Sharing the kinetic energy among the terms of the potential −4/r + 4r + 0.5r^(3/2) + r⁴

In the continuum in three dimensions, H = −∇² + V(r) (ħ = 1, mass ½), with V(r) = −4/r + 4r + 0.5r^(3/2) + r⁴. Bound the lowest level E for ℓ = 0, ℓ = 2 and ℓ = 4 by splitting H into four one-term problems. Errors, in brackets, are relative to the kinetic energy.

Bounds are rounded outwards (lower ones down, upper ones up), and the scaled levels ε are rounded down. Errors come from the printed numbers.

Give each term a share x of T = −∇². The lowest level of a sum is at least the sum of the lowest levels, which by scaling are 16ε/x for −4/r, 4^(2/3) x^(1/3) ε for 4r, 0.5^(4/7) x^(3/7) ε for 0.5r^(3/2) and x^(2/3) ε for r⁴. Each ε is the level for coefficients of unit size. It depends on λ, where the centrifugal term is (λ² − ¼)/r². For −1/r, ε = −1/(1 + 2λ)². Validated node counts bound ε from below in the other cases. The best shares make ⟨T⟩ equal in the pieces' own ground states. Next, λ²/r² can have its own shares y, so that a piece's kinetic part is proportional to x(−d²/dr² − 1/(4r²)) + yλ²/r², and its own λ is λ√(y/x). The best y make the pieces agree on ⟨1/r²⟩ too. Moments are uncertified, as is a piece's slack, which is its energy in the true state minus its lowest level. Errors are measured from the middle of the true level's interval.

For ℓ = 0, λ = 0.5, and the true level has −0.8698 < E < −0.8697, ⟨T⟩ ≈ 6.98 and ⟨1/r²⟩ ≈ 12.7. With ε = −0.25, 2.3381, 2.70809 and 3.79967, equal shares give −16.000 + 3.712 + 1.006 + 1.508, or E ≥ −9.78 (128%), and ⟨T⟩ ≈ 64.0, 4.95, 1.72 and 4.02. Shares 0.7688, 0.156, 0.0228 and 0.0524 give −5.203 + 3.172 + 0.360 + 0.532, or E ≥ −1.14 (3.9%), with ⟨T⟩ ≈ 6.77, 6.78, 6.78 and 6.77, and ⟨1/r²⟩ ≈ 13.5, 9.78, 9.37 and 8.17. With both kinds of share:
term | x | y | own λ | ε | level | ⟨1/r²⟩ | share of slack
−4/r | 0.664 | 0.8742 | 0.57371 | −0.216854 | −5.225 | 12.8 | 41%
4r | 0.21 | 0.0901 | 0.32751 | 2.14 | 3.205 | 12.8 | 16%
0.5r^(3/2) | 0.033 | 0.0121 | 0.30277 | 2.3886 | 0.373 | 12.8 | 4%
r⁴ | 0.093 | 0.0236 | 0.25187 | 3.05866 | 0.628 | 12.8 | 39%
This sums to E ≥ −1.02 (2.2%), so y removes 44% of the error. The radial function exp(−½r/b) has ⟨H⟩ ≈ 0.25/b² − 2/b + 12b + 2.90793b^(3/2) + 360b⁴. At b = 0.182 that is 7.547 − 10.989 + 2.184 + 0.226 + 0.395, so E ≤ −0.63 (3.4%). The radial function exp(−½(r/b)^1.3) has ⟨H⟩ ≈ 0.588991/b² − 3.03065/b + 7.33576b + 1.3591b^(3/2) + 37.1303b⁴. At b = 0.291 that is 6.9554 − 10.4146 + 2.1347 + 0.2133 + 0.2663, so E ≤ −0.844 (0.37%).

For ℓ = 2, λ = 2.5, and the true level has 12.62659 < E < 12.62660, ⟨T⟩ ≈ 9.20 and ⟨1/r²⟩ ≈ 1.06. With ε = −1/36, 4.24818, 5.70515 and 10.8424, equal shares give −1.778 + 6.744 + 2.119 + 4.303, or E ≥ 11.38 (14%), and ⟨T⟩ ≈ 7.11, 8.99, 3.63 and 11.5. Shares 0.22, 0.242, 0.0494 and 0.4886 give −2.020 + 6.671 + 1.058 + 6.726, or E ≥ 12.43 (2.1%), with ⟨T⟩ ≈ 9.18, 9.19, 9.18 and 9.18, and ⟨1/r²⟩ ≈ 1.22, 1.09, 1.07 and 0.995. With both kinds of share:
term | x | y | own λ | ε | level | ⟨1/r²⟩
−4/r | 0.073 | 0.267 | 4.7812 | −0.00896355 | −1.9646 | 1.07
4r | 0.21 | 0.253 | 2.7440 | 4.45063 | 6.6660 | 1.07
0.5r^(3/2) | 0.048 | 0.0495 | 2.5388 | 5.7602 | 1.0550 | 1.07
r⁴ | 0.669 | 0.4305 | 2.0055 | 8.94848 | 6.8449 | 1.07
This sums to E ≥ 12.601 (0.28%), so y removes 87% of the error. The radial function r² exp(−½(r/b)²) has ⟨H⟩ ≈ 3.5/b² − 2.40721/b + 7.221627b + 1.246496b^(3/2) + 15.75b⁴. At b = 0.617 that is 9.19386 − 3.90147 + 4.45574 + 0.60411 + 2.28255, so E ≤ 12.6348 (0.089%).

For ℓ = 4, λ = 4.5, and the true level has 23.13778 < E < 23.13779, ⟨T⟩ ≈ 14.8 and ⟨1/r²⟩ ≈ 0.589. With ε = −0.01, 5.79442, 8.45069 and 19.3012, equal shares give −0.64 + 9.20 + 3.14 + 7.66, or E ≥ 19.3 (26%), and ⟨T⟩ ≈ 2.56, 12.3, 5.38 and 20.4. Shares 0.104, 0.189, 0.0428 and 0.6642 give −1.538 + 8.379 + 1.474 + 14.693, or E ≥ 23.00 (0.93%), with ⟨T⟩ ≈ 14.8, 14.8, 14.8 and 14.7, and ⟨1/r²⟩ ≈ 0.657, 0.611, 0.603 and 0.575. With both kinds of share:
term | x | y | own λ | ε | level | ⟨1/r²⟩
−4/r | 0.026 | 0.119 | 9.6272 | −0.00243761 | −1.5001 | 0.592
4r | 0.14 | 0.203 | 5.4187 | 6.43766 | 8.4232 | 0.588
0.5r^(3/2) | 0.035 | 0.0448 | 5.0912 | 9.23219 | 1.4768 | 0.589
r⁴ | 0.799 | 0.6332 | 4.0060 | 17.1039 | 14.7274 | 0.589
This sums to E ≥ 23.127 (0.073%), so y removes 92% of the error. The radial function r⁴ exp(−½(r/b)^2.2) has ⟨H⟩ ≈ 7.070315/b² − 2.06548/b + 8.10945b + 1.46638b^(3/2) + 21.39705b⁴. At b = 0.692 that is 14.76477 − 2.98480 + 5.61174 + 0.84412 + 4.90657, so E ≤ 23.1424 (0.031%).